A sum of squares for the Hubbard model on a tetrahedron

The operator cᵢσ removes an electron of spin σ, with nᵢσ = c†ᵢσcᵢσ and nᵢ = nᵢ↑ + nᵢ↓. Summing over both spins, over all sites and over the bonds 1–2, 1–3, 1–4, 2–3, 2–4, 3–4, H = −Σ t(c†ᵢσcⱼσ + h.c.) + Σ U nᵢ↑nᵢ↓. There are N particles. Enclose the lowest eigenvalue E₀ for
  t = −1 on 3–4, 1 on 2–3, 2–4 and 2 elsewhere; U = 2; N = 5

Bounds are rounded outwards (lower ones down, upper ones up). Unless stated otherwise, percentages come from the rounded numbers as printed.

The aim is to write the energy as a constant plus squares A†A, whose means cannot be negative. H is unchanged by complex conjugation, ↑ ↔ ↓ and the site permutation (3 4). Average the ground state over the group that these generate, and write ≃ between operators that then have equal means. Then H ≃ −8c†₁↑c₂↑ − 16c†₁↑c₃↑ − 8c†₂↑c₃↑ + 4c†₃↑c₄↑ + 2n₁↑n₁↓ + 2n₂↑n₂↓ + 4n₃↑n₃↓. Take
  A₁ = 5c₁↑ − 4c₃↑ − 5c₄↑ + n₁↓c₁↑ − 2n₃↓c₃↑ − 2n₄↓c₄↑
    A₁†A₁ = 25n₁↑ + 16n₃↑ + 25n₄↑ + 11n₁↑n₁↓ + 20n₃↑n₃↓ + 24n₄↑n₄↓ − (20c†₁↑c₃↑ + 25c†₁↑c₄↑ − 20c†₃↑c₄↑ + 4n₁↓c†₁↑c₃↑ + 5n₁↓c†₁↑c₄↑ + 10n₃↓c†₁↑c₃↑ − 10n₃↓c†₃↑c₄↑ + 10n₄↓c†₁↑c₄↑ − 8n₄↓c†₃↑c₄↑ + 2n₁↓n₃↓c†₁↑c₃↑ + 2n₁↓n₄↓c†₁↑c₄↑ − 4n₃↓n₄↓c†₃↑c₄↑ + h.c.) ≃ 25n₁↑ + 41n₃↑ − 90c†₁↑c₃↑ + 40c†₃↑c₄↑ + 11n₁↑n₁↓ + 44n₃↑n₃↓ − 18n₁↑c†₁↓c₃↓ − 40n₃↑c†₁↓c₃↓ + 36n₃↑c†₃↓c₄↓ − 8n₁↑n₃↑c†₁↓c₃↓ + 8n₃↑n₄↑c†₃↓c₄↓
  A₂ = c†₂↑ − n₂↓c†₂↑
    A₂†A₂ = 1 − n₂↑ − n₂↓ + n₂↑n₂↓ ≃ 1 − 2n₂↑ + n₂↑n₂↓
  A₃ = 2c†₂↑ − 6c†₃↑ − n₁↓c†₁↑ + 6n₃↓c†₃↑ + n₄↓c†₄↑
    A₃†A₃ = 40 + n₁↓ − 4n₂↑ − 36n₃↑ − 36n₃↓ + n₄↓ − n₁↑n₁↓ + 36n₃↑n₃↓ − n₄↑n₄↓ + (12c†₂↑c₃↑ + 2n₁↓c†₁↑c₂↑ − 6n₁↓c†₁↑c₃↑ − 12n₃↓c†₂↑c₃↑ − 2n₄↓c†₂↑c₄↑ + 6n₄↓c†₃↑c₄↑ + 6n₁↓n₃↓c†₁↑c₃↑ + n₁↓n₄↓c†₁↑c₄↑ − 6n₃↓n₄↓c†₃↑c₄↑ + h.c.) ≃ 40 + n₁↑ − 4n₂↑ − 71n₃↑ + 24c†₂↑c₃↑ − n₁↑n₁↓ + 35n₃↑n₃↓ + 4n₁↑c†₁↓c₂↓ − 12n₁↑c†₁↓c₃↓ − 28n₃↑c†₂↓c₃↓ + 12n₃↑c†₃↓c₄↓ + 14n₁↑n₃↑c†₁↓c₃↓ − 12n₃↑n₄↑c†₃↓c₄↓
  A₄ = 16c†₁↑ + 10c†₂↑ + 20c†₃↑ − 3c†₄↑ − n₁↓c†₁↑ − 2n₃↓c†₃↑ + n₄↓c†₄↑
    A₄†A₄ = 765 − 256n₁↑ − 31n₁↓ − 100n₂↑ − 400n₃↑ − 76n₃↓ − 9n₄↑ − 5n₄↓ + 31n₁↑n₁↓ + 76n₃↑n₃↓ + 5n₄↑n₄↓ − (160c†₁↑c₂↑ + 320c†₁↑c₃↑ − 48c†₁↑c₄↑ + 200c†₂↑c₃↑ − 30c†₂↑c₄↑ − 60c†₃↑c₄↑ − 10n₁↓c†₁↑c₂↑ − 20n₁↓c†₁↑c₃↑ + 3n₁↓c†₁↑c₄↑ − 32n₃↓c†₁↑c₃↑ − 20n₃↓c†₂↑c₃↑ + 6n₃↓c†₃↑c₄↑ + 16n₄↓c†₁↑c₄↑ + 10n₄↓c†₂↑c₄↑ + 20n₄↓c†₃↑c₄↑ + 2n₁↓n₃↓c†₁↑c₃↑ − n₁↓n₄↓c†₁↑c₄↑ − 2n₃↓n₄↓c†₃↑c₄↑ + h.c.) ≃ 765 − 287n₁↑ − 100n₂↑ − 490n₃↑ − 320c†₁↑c₂↑ − 544c†₁↑c₃↑ − 340c†₂↑c₃↑ + 120c†₃↑c₄↑ + 31n₁↑n₁↓ + 81n₃↑n₃↓ + 20n₁↑c†₁↓c₂↓ + 34n₁↑c†₁↓c₃↓ + 32n₃↑c†₁↓c₃↓ + 20n₃↑c†₂↓c₃↓ − 52n₃↑c†₃↓c₄↓ − 2n₁↑n₃↑c†₁↓c₃↓ + 4n₃↑n₄↑c†₃↓c₄↓
  A₅ = c†₁↑c₂↑ − 3n₁↑n₁↓
    A₅†A₅ = n₂↑ + 9n₁↑n₁↓ − n₁↑n₂↑ − (3n₁↓c†₁↑c₂↑ + h.c.) ≃ n₂↑ + 9n₁↑n₁↓ − n₁↑n₂↑ − 6n₁↑c†₁↓c₂↓
  (Σn − 5) ≃ −5 + 2n₁↑ + 2n₂↑ + 4n₃↑, whose mean is 0
Let W = A₁†A₁ + 80A₂†A₂ + A₃†A₃ + A₄†A₄ + 4A₅†A₅ + 130(Σn − 5), and compare it with the energy term by term:
operator | coefficient in W | in 40H
c†₁↑c₂↑ | −320 | −320
c†₁↑c₃↑ | −90 − 544 = −634 | −640
c†₂↑c₃↑ | 24 − 340 = −316 | −320
c†₃↑c₄↑ | 40 + 120 = 160 | 160
n₁↑n₁↓ | 11 − 1 + 31 + 4·9 = 77 | 80
n₂↑n₂↓ | 80 | 80
n₃↑n₃↓ | 44 + 35 + 81 = 160 | 160
n₁↑ | 25 + 1 − 287 + 130·2 = −1 | 0
n₃↑c†₁↓c₃↓ | −40 + 32 = −8 | 0
n₃↑ | 41 − 71 − 490 + 130·4 = 0 | 0
n₁↑c†₁↓c₃↓ | −18 − 12 + 34 = 4 | 0
n₃↑c†₃↓c₄↓ | 36 + 12 − 52 = −4 | 0
n₁↑n₃↑c†₁↓c₃↓ | −8 + 14 − 2 = 4 | 0
n₃↑n₄↑c†₃↓c₄↓ | 8 − 12 + 4 = 0 | 0
n₂↑ | 80·(−2) − 4 − 100 + 4 + 130·2 = 0 | 0
n₁↑c†₁↓c₂↓ | 4 + 20 + 4·(−6) = 0 | 0
n₃↑c†₂↓c₃↓ | −28 + 20 = −8 | 0
n₁↑n₂↑ | 4·(−1) = −4 | 0
1 | 80 + 40 + 765 + 130·(−5) = 235 | 0
So 40H ≃ W − 235 + n₁↑ − 6c†₁↑c₃↑ − 4c†₂↑c₃↑ + 3n₁↑n₁↓ + 4n₁↑n₂↑ − 4n₁↑c†₁↓c₃↓ + 8n₃↑c†₁↓c₃↓ + 8n₃↑c†₂↓c₃↓ + 4n₃↑c†₃↓c₄↓ − 4n₁↑n₃↑c†₁↓c₃↓. As ⟨W⟩ ≥ 0 and products of n's have means in [0, 1] and the other terms in [−½, ½], E₀ ≥ (−235 − 3 − 2 − 2 − 4 − 4 − 2 − 2)/40 = −6.35.

For an upper bound, take the state (unnormalized; a ket lists its sites' occupations 0, ↑, ↓ or 2, and its own creation operators stand in the order of those sites, ↑ before ↓):
  2|2↑20⟩ − 3|2↑↑↓⟩ + 3|2↑↓↑⟩ + 2|2↑02⟩ + 2|↑2↑↓⟩ − 2|↑2↓↑⟩ − 3|↑↑2↓⟩ − 3|↑↑↓2⟩ + 3|↓↑2↑⟩ + 3|↓↑↑2⟩ + 3|0↑22⟩ on sites 1, 2, 3 and 4, with ⟨c†₁↑c₂↑⟩ = ⟨c†₂↑c₃↑⟩ = ⟨c†₂↑c₄↑⟩ = 0, ⟨c†₁↓c₂↓⟩ = 12/79, ⟨c†₁↑c₃↑⟩ = ⟨c†₁↓c₃↓⟩ = ⟨c†₁↑c₄↑⟩ = ⟨c†₁↓c₄↓⟩ = 24/79, ⟨c†₂↓c₃↓⟩ = ⟨c†₂↓c₄↓⟩ = 6/79, ⟨c†₃↑c₄↑⟩ = ⟨c†₃↓c₄↓⟩ = −21/79, ⟨n₁↑n₁↓⟩ = 26/79, ⟨n₂↑n₂↓⟩ = 8/79, ⟨n₃↑n₃↓⟩ = ⟨n₄↑n₄↓⟩ = 31/79
This gives −4·(12/79) − 16·(24/79) − 4·(6/79) + 4·(−21/79) = −540/79 from the hopping and 2·(26/79) + 2·(8/79) + 4·(31/79) = 192/79 from the interaction. So ⟨H⟩ = −348/79 ≤ −4.4050.

Hence −6.35 ≤ E₀ ≤ −4.4050, a gap of 28% of the energy that the trial state gains by hopping (6.835). Numerically (uncertified) E₀ ≈ −5.4982, so the upper bound has 56% of the slack. Of the unrounded lower bound's slack in the ground state, in shares rounded to add up, the squares in turn hold 4%, under 1%, 11%, 3%, 24%, and the leftover terms 58%.